Rydberg blockade on a 31-site patch of the Lieb lattice, at detuning Δ = 0

31 atoms sit on a square grid of spacing 1 (dots are empty):
  .  .  1  2  3  4  5  .  .
  .  6  .  7  .  8  .  9  .
  . 10 11 12 13 14 15 16  .
  . 17  . 18  . 19  . 20  .
 21 22 23 24 25 26 27 28 29
  .  .  . 30  . 31  .  .  .
A radius of 1.6 blockades 64 pairs. No such pair may be doubly excited. In units of half the Rabi frequency, H = −Σ σˣᵢ − Δk on the allowed configurations, where k counts excited atoms and Δ = 0. Bound the lowest energy E₀.

Bounds, including those on Hψ/ψ, ⟨k⟩ and the cliques' levels, are rounded outwards (lower ones down, upper ones up). Widths come from the printed bounds.

Keeping the blockade only inside the cliques {1}, {2,3,7}, {4,5,8}, {6,10,11}, {9,15,16}, {12,18}, {13,14,19}, {17,21,22}, {20,27,28}, {23,24,30}, {25,26,31}, {29} enlarges the space, which can only lower the energy. Each clique is then a superatom whose drive grows as √size, with lowest level −√3 > −1.733, −√2 > −1.415 and −√1 = −1, so E₀ ≥ −9×1.733 − 1.415 − 2×1 = −19.012.

Off-diagonal elements are ≤ 0, so E₀ ≥ min Hψ/ψ for any ψ > 0 (Barta). The N(k) configurations with k excitations leave at most F(k) atoms free to be excited. Take ψ = 0.62ᵏ. Then Hψ/ψ (last column) is lowest for an excited set that leaves the most free:
k | N | such a set | its free atoms | F | −k/0.62 − 0.62F ≥
0 | 1 | {} | {1…31} | 31 | −19.22
1 | 31 | {21} | {1…16,18,19,20,23…31} | 28 | −18.98
2 | 401 | {10,21} | {1…5,7,8,9,12…16,18,19,20,23…31} | 25 | −18.73
3 | 2839 | {1,3,5} | {10…31} | 22 | −18.48
4 | 12,131 | {1,3,5,10} | {12…16,18…31} | 19 | −18.24
5 | 32,547 | {1,3,5,10,21} | {12…16,18,19,20,23…31} | 17 | −18.61
6 | 55,288 | {1,3,5,10,12,21} | {14,15,16,19,20,23…31} | 14 | −18.36
7 | 58,484 | {1,3,5,10,16,21,29} | {12,13,14,18,19,23…27,30,31} | 12 | −18.74
8 | 36,774 | {1,3,5,10,12,14,16,21} | {23…31} | 9 | −18.49
9 | 12,489 | {1,3,5,10,12,14,16,21,29} | {23…27,30,31} | 7 | −18.86
10 | 1872 | {1,3,5,10,12,14,16,21,23,29} | {25,26,27,31} | 4 | −18.61
11 | 78 | {1,3,5,10,12,14,16,21,23,25,27} | {29} | 1 | −18.37
12 | 1 | {1,3,5,10,12,14,16,21,23,25,27,29} | {} | 0 | −19.36
So this ψ gives E₀ ≥ −19.36. From above, ψ = 0.55ᵏ weights the rows by N×0.3025ᵏ, mostly k = 1 (2.5%), k = 2 (10.0%), k = 3 (21.3%), k = 4 (27.6%), k = 5 (22.4%), k = 6 (11.5%) and k = 7 (3.7%). The unrounded weights give ⟨k⟩ ≥ 4.096, so E₀ ≤ −(2/0.55)⟨k⟩ ≤ −14.89.

Now let ψ be any function of k. Barta gives E₀ ≥ −18.52 if every ratio r(k) = ψ(k+1)/ψ(k) has F(k)r(k) ≤ 18.52 − k/r(k−1). Rounding each down:
  r(0) = 18.52/31 → 0.597
  r(1) = (18.52 − 1/0.597)/28 → 0.601
  r(2) = (18.52 − 2/0.601)/25 → 0.607
  r(3) = (18.52 − 3/0.607)/22 → 0.617
  r(4) = (18.52 − 4/0.617)/19 → 0.633
  r(5) = (18.52 − 5/0.633)/17 → 0.624
  r(6) = (18.52 − 6/0.624)/14 → 0.636
  r(7) = (18.52 − 7/0.636)/12 → 0.626
  r(8) = (18.52 − 8/0.626)/9 → 0.637
  r(9) = (18.52 − 9/0.637)/7 → 0.627
  r(10) = (18.52 − 10/0.627)/4 → 0.642
  r(11) = (18.52 − 11/0.642)/1 → 1.386
and finally 18.52 − 12/1.386 ≈ 9.9 ≥ 0. This is a tridiagonal eigenproblem with squared off-diagonals (k+1)F(k) = 31, 56, 75, 88, 95, 102, 98, 96, 81, 70, 44, 12. Rayleigh's upper bound replaces F(k) by its mean (k+1)N(k+1)/N(k), giving 31, 2²×401/31 ≈ 51.7, 3²×2839/401 ≈ 63.7, 4²×12131/2839 ≈ 68.4, 5²×32547/12131 ≈ 67.1, 6²×55288/32547 ≈ 61.2, 7²×58484/55288 ≈ 51.8, 8²×36774/58484 ≈ 40.2, 9²×12489/36774 ≈ 27.5, 10²×1872/12489 ≈ 15.0, 11²×78/1872 ≈ 5.04, 12²×1/78 ≈ 1.85.

Barta's and Rayleigh's bounds, each optimized separately, with parameters counted after symmetry and widths relative to the 15.2565 that driving provably gains:
  ψ(k), from the two tridiagonal eigenvalues (12 parameters): [−18.5127, −14.9144], 24%
  a factor per excited atom (17 parameters, 0.9 s): [−18.0628, −15.1917], 19%
  × a function of k (28 parameters, 4 s): [−17.2755, −15.1982], 14%
  × a factor per free atom (44 parameters, 7 s): [−15.6019, −15.2521], 2.3%
  × pair factors at distance 2 in the blockade graph (94 parameters, 54 s): [−15.5000, −15.2530], 1.6%
  eigenvector (all 212,936 configurations, 1 s): [−15.2566, −15.2565]

Elsewhere ψ(k) gives [−6.68, −6.21] at Δ = −4, [−33.48, −26.54] at Δ = 2 and [−240.62, −240.09] at Δ = 20. For large Δ the ends approach −12Δ − 12/Δ and −12Δ − 1.85/Δ.